Li₃Be¹²⁺ as a zigzag: a lower bound from the local energy of a combination of Slater functions

An electron moves around these fixed nuclei, with positions (x, y, z) in bohr:
  1: charge 4 at (0.93, 0.32, 0)
  2: charge 3 at (0.18, −0.36, 0)
  3: charge 3 at (−0.82, 0.14, 0)
  4: charge 3 at (−1.57, −0.54, 0)
E is the ground-state energy. In atomic units, without the constant repulsion between the nuclei, H = −∇²/2 + V, where V is the sum over the nuclei of −(charge)/(distance from the nucleus). Write Δ for ∇².
A variational calculation with many Gaussians gives E ≈ −14.22 (computed). The task is to prove a lower bound without a basis set.

Terms that are alike share a coefficient, and are written as sums:
  Σ is over all the nuclei
  Σ_A is over nucleus 1
  Σ_B is over nucleus 2
  Σ_C is over nucleus 3
  Σ_D is over nucleus 4
  Σ_K is over the pair (1, 2), 1.0 apart
  Σ_L is over the pair (3, 4), 1.0 apart
  Σ_M is over the pair (2, 3), 1.1 apart
Inside a sum, a is the electron's distance from the first nucleus and b from the second. So |∇a| = 1 and Δa = 2/a, and c = ∇a·∇b is the cosine of the angle between the directions to the two nuclei. Also r² = x² + y² + z².

For a positive function P, which may have cusps but no kink across a surface, the local energy of φ = P is
  W = Hφ/φ = V − ΔP/(2P).
For any state ψ, integration by parts gives ⟨ψ|H − W|ψ⟩ = ∫|∇ψ − ψ∇φ/φ|²/2 ≥ 0, so E ≥ inf W (Barta's inequality). If P is a linear combination of fixed functions, W ≥ a given bound is one linear constraint on the coefficients for each point, so the best bound comes from linear programs, and needs no integrals. Only a few constraints are active. Adding a multiple of f to P changes W at the rate ((V − W)f − Δf/2)/P. The sum of these rates, weighted by the active constraints' Lagrange multipliers, is the rate at which the best bound starts to change, so it gives the coefficient's sign. The exception is an f that outgrows P far away, as a negative coefficient would then make P negative. Limits are for ε → 0⁺. Where W diverges, the constraint is that its leading coefficient is not negative, and the rates are those of that coefficient. The rates use the printed coefficients. Multipliers and optimized values are only computed. The multipliers add up to 1, apart from those where W diverges, and negligible ones are left out. “Proved” means that P > 0 and W ≥ the bound were verified for all configurations by interval arithmetic on boxes, with 1/r as a coordinate far away, and with each pole bounded through its coefficient. Proved bounds are rounded down, and the gaps and their percentages come from the bounds and E as printed.

Far away, W tends to −k²/2 if P falls off as exp(−kr), so the bound can only approach E if k ≤ √(−2E) ≈ 5.33. Start with equal orbitals on all the nuclei, P = Σ(exp(−5.1a)). At a nucleus, W has a pole with coefficient 5.1/P minus the charge. For one nucleus of each kind:
  nucleus 1: P ≈ 1.006, coefficient 1.070
  nucleus 2: P ≈ 1.009, coefficient 2.055
  nucleus 3: P ≈ 1.009, coefficient 2.055
  nucleus 4: P ≈ 1.006, coefficient 2.070
No pole is negative, and E ≥ −20.5 is proved, which leaves a gap of 6.3 to the computed E. W is lowest at (0.48, 0.08, 0), 0.51 from nucleus 1, which is constraint (1).

Each new term comes from a scan of simple ones, with exponents and constants sized from the variational calculation. Every candidate in turn is added, with all the coefficients roughly optimized, and is set aside if that fails or makes them very large. One of the rest is picked by how close its bound comes to the computed E, with a penalty for a long formula. The other candidates shown are sampled afterwards, favouring those that gain, but leaving out any that beat it or nearly tie. Pairs of the candidates shown are tried too, though some may be skipped. A pair is kept only if it looks clearly better than those tried that include the term picked and have no tiny coefficient. These tries are reported only when they are adopted.

Round 1. About 130 candidates are tried for a term βf, including these:
  f = Σ_L(exp(−2.55a − 2.55b)), Δf = Σ_L((−5.1/a − 5.1/b + 13.005(1 + c)) exp(−2.55a − 2.55b)).
  f = Σ_L(exp(−2.55a − 5.1b)), Δf = Σ_L((−5.1/a − 10.2/b + 6.5025(5 + 4c)) exp(−2.55a − 5.1b)).
  f = Σ_M(ab exp(−2.55a − 2.55b)), Δf = Σ_M((2a/b + 2b/a − 5.1a(2 + c) − 5.1b(2 + c) + 2c + 13.005ab(1 + c)) exp(−2.55a − 2.55b)). It outgrows P far away, so β ≥ 0.
  f = Σ_K((a + b)² exp(−2.55a − 2.55b)), Δf = Σ_K((4(a + b)/a − 5.1(a + b)²/a + 4(a + b)/b − 5.1(a + b)²/b + 4(1 + c) − 20.4(1 + c)(a + b) + 13.005(1 + c)(a + b)²) exp(−2.55a − 2.55b)). It outgrows P far away, so β ≥ 0.
  f = Σ_A(a exp(−10a)), Δf = Σ_A((2/a − 40 + 100a) exp(−10a)).
With all the coefficients optimized again:
  f | rate at (1) | best β | bound
  Σ_L(exp(−2.55a − 2.55b)) | −0.0068 | no gain (meaning under about 1% of what is left to gain)
  Σ_L(exp(−2.55a − 5.1b)) | −0.000096 | no gain
  Σ_M(ab exp(−2.55a − 2.55b)) | 0.25 | 21 | −18.9
  Σ_K((a + b)² exp(−2.55a − 2.55b)) | 3.1 | 3.9 | −19.2
  Σ_A(a exp(−10a)) | −0.25 | −3.7 | −20.1
Keep Σ_M(ab exp(−2.55a − 2.55b)), so that P = Σ(exp(−5.1a)) + β Σ_M(ab exp(−2.55a − 2.55b)).
With β = 20, E ≥ −18.9 is proved, which leaves a gap of 4.7.

Round 2. About 130 candidates are tried for a term γf, including these:
  f = Σ_M(exp(−2.55a − 2.55b)/(a + b)), Δf = Σ_M((−5.1/(a(a + b)) − 5.1/(b(a + b)) + 13.005(1 + c)/(a + b) − 2/(a(a + b)²) − 2/(b(a + b)²) + 10.2(1 + c)/(a + b)² + 4(1 + c)/(a + b)³) exp(−2.55a − 2.55b)).
  f = Σ_K(ab exp(−5a − 5b)), Δf = Σ_K((2a/b + 2b/a − 10a(2 + c) − 10b(2 + c) + 2c + 50ab(1 + c)) exp(−5a − 5b)).
  f = Σ_B(a² exp(−10a)), Δf = Σ_B((6 − 60a + 100a²) exp(−10a)).
  f = Σ_C(a³ exp(−5.1a)), Δf = Σ_C((12a − 40.8a² + 26.01a³) exp(−5.1a)). It outgrows P far away, so γ ≥ 0.
  f = Σ_K(a exp(−5.1b)), Δf = Σ_K((2/a − 10.2a/b + 26.01a − 10.2c) exp(−5.1b)).
  f = Σ_D(a exp(−5.1a)), Δf = Σ_D((2/a − 20.4 + 26.01a) exp(−5.1a)).
With all the coefficients optimized again:
  f | best γ | bound
  Σ_M(exp(−2.55a − 2.55b)/(a + b)) | no gain
  Σ_K(ab exp(−5a − 5b)) | 60 | −17.1
  Σ_B(a² exp(−10a)) | −6.4 | −18.8
  Σ_C(a³ exp(−5.1a)) | no gain
  Σ_K(a exp(−5.1b)) | −0.43 | −18.5
  Σ_D(a exp(−5.1a)) | no gain
Keep Σ_K(ab exp(−5a − 5b)), so that P = Σ(exp(−5.1a)) + β Σ_M(ab exp(−2.55a − 2.55b)) + γ Σ_K(ab exp(−5a − 5b)).
With γ = 60 and β = 15, E ≥ −17.2 is proved, which leaves a gap of 3.0.
At the optimum, the active constraints are:
  (1) (−1.25, −0.21, 0), 0.46 from nucleus 4: multiplier 0.79
  (2) (0.02, −0.25, 0), 0.19 from nucleus 2: multiplier 0.19
  (3) (1.24, −0.33, 0), 0.72 from nucleus 1: multiplier 0.02

Round 3. So far k = 5.1. Try other values in P = Σ(exp(−ka)) + β Σ_M(ab exp(−0.5ka − 0.5kb)) + γ Σ_K(ab exp(−5a − 5b)), optimizing the coefficients for each:
  k = 3.8: −22.33
  k = 4.2: −16.48
  k = 4.6: −16.36
  k = 5: −16.93
  k = 5.1: −17.10
  k = 5.3: −17.51
Keep k = 4.6, so that P = Σ(exp(−4.6a)) + β Σ_M(ab exp(−2.3a − 2.3b)) + γ Σ_K(ab exp(−5a − 5b)).
With γ = 40 and β = 8, E ≥ −16.4 is proved, which leaves a gap of 2.2.

So far, P = Σ(exp(−4.6a)) + 8 Σ_M(ab exp(−2.3a − 2.3b)) + 40 Σ_K(ab exp(−5a − 5b))
gives E ≥ −16.4. The gap is 15% of the binding energy, −E.

The search went further. Those steps are left out, as each gained little or was not proved, but they did lead to a better bound. The best one proved is E ≥ −16.15, which leaves a gap of 1.9, and comes from
  P = Σ(exp(−4.6a)) + 5.5 Σ_M(ab exp(−2.3a − 2.3b)) + 50 Σ_K(ab exp(−5a − 5b)) + 0.8 Σ_D(a exp(−4.6a)).